30 bosons on Haldane's sphere at 2l = 9 with V₀ repulsion

N = 30 bosons share the 10 orbitals of one Landau level on a sphere, a finite shell with l = 9/2. That is one flux quantum above the value 2l = (1/3) N − 2 of the Read–Rezayi ν = 3 state. With n_m the number of pairs of angular momentum 2l − m (m even), and Haldane's pseudopotentials V_m as coefficients,
H = n₀.
Bound the ground-state energy E.

Bounds are rounded outwards (lower ones down, upper ones up), and the certificate's constant down. Gaps come from the printed numbers.

The 5 numbers n_m ≥ 0 sum to 435. Spread evenly over the pair states they give 150.27, the mean energy of all 2.1×10⁸ states. The occupations 4 0 0 14 0 0 0 0 12 0 of the L_z orbitals give E ≤ 95.07. An unrestricted condensate (0.1 s) gives E ≤ 98.68. Gaps to the best upper bound are given as shares of the 55.20 gained below that mean.

Minimizing ⟨H⟩ over mean n_m, under conditions that every state obeys, bounds E from below. The rank-k density multipole has the square G_k = 30 + 2 Σ R_k(m) n_m ≥ 0, where the 6j symbol in R_k(m) = 10(−1)^m{9/2 9/2 9−m; 9/2 9/2 k} makes it a polynomial in x = (9 − m)(10 − m)/49.5 − 1: R₁ = x, R₂ = (99 x² + 2 x − 33)/64.
The G_k with k ≤ 1 leave the bound at the trivial 0.
With G₁ and G₂ alone, the minimum 55.98 has n₀ ≈ 55.989, n₂ ≈ 277.65 and n₈ ≈ 101.36, where R₂ ≈ 0.545, −0.485, 0.879 and G₁ = G₂ = 0. Dually, with rounded multipliers, every V_m ≥ 0.1697 + 0.6618 R₁ + 0.5294 R₂, and Σ R_k n_m ≥ −15, so E ≥ 435·0.1697 − 15·1.1912 ≥ 55.95.
With G₁, …, G₃ alone, the minimum 78.38 has n₀ ≈ 78.38, n₂ ≈ 210.86, n₄ = 129/13 and n₆ ≈ 135.84, where R₃ ≈ 0.294, −0.261, 0.451, 0.092 and G₁ = G₂ = G₃ = 0. Dually, again with rounded multipliers, every V_m ≥ 0.2241 + 0.5420 R₁ + 0.4629 R₂ + 0.2718 R₃, so E ≥ 435·0.2241 − 15·1.2767 ≥ 78.33.
Each row gives the bound, and the multipole that its minimum violates most, both from unrounded n_m.
conditions | E ≥ | gap | worst multipole | time
G_k, k ≤ 1 | 0.00 | 172% | G₂ = −338 | <1 ms
G_k, k ≤ 2 | 55.98 | 71% | G₃ = −236 | <1 ms
G_k, k ≤ 3 | 78.38 | 30% | all ≥ 0 | <1 ms

A rounded certificate for the full linear program subtracts
0.271 G₁ + 0.231 G₂ + 0.136 G₃
from H, leaving the constant −19.14000 and pair energies ≥ 0.22382. So E ≥ 435·0.22382 − 19.14000 ≥ 78.22. The best trial state's excess of 16.85 over that sits, by unrounded values, in G₂ (35%), G₁ (32%) and G₃ (29%), with the other 4% in smaller terms. The unrounded certificate, which isn't printed, proves the stronger 78.38.

In all, 78.38 ≤ E ≤ 95.07, with the lower bound from the unrounded certificate.

The mean n_m at each optimum, and the structure factor from all the unrounded n_m (uncertified):
m | x | spread evenly | linear program | best trial
0 | 0.82 | 150.27 | 78.38 | 95.06
2 | 0.13 | 118.64 | 210.86 | 183.23
4 | −0.39 | 87.00 | 9.92 | 35.41
6 | −0.76 | 55.36 | 135.84 | 116.06
8 | −0.96 | 23.73 | 0 | 5.24
G_k/30 for k = 1, …, 9, linear program: 0, 0, 0, 1.61, 11.20, 3.49, 0.41, 5.89, 3.71.
Best trial: 0.66, 0.86, 1.19, 1.98, 9.04, 3.48, 1.36, 5.45, 3.68.

Adding ⟨H⟩ ≤ 95.07 and extremizing each quantity proves that every ground state has 131.53 ≤ ⟨n₂⟩ ≤ 217.20, ⟨G₅⟩ ≤ 345.69 and G₁ ≤ 61.6. As L(L + 1) = 24.75 G₁, its angular momentum is L ≤ 38, out of a possible 135.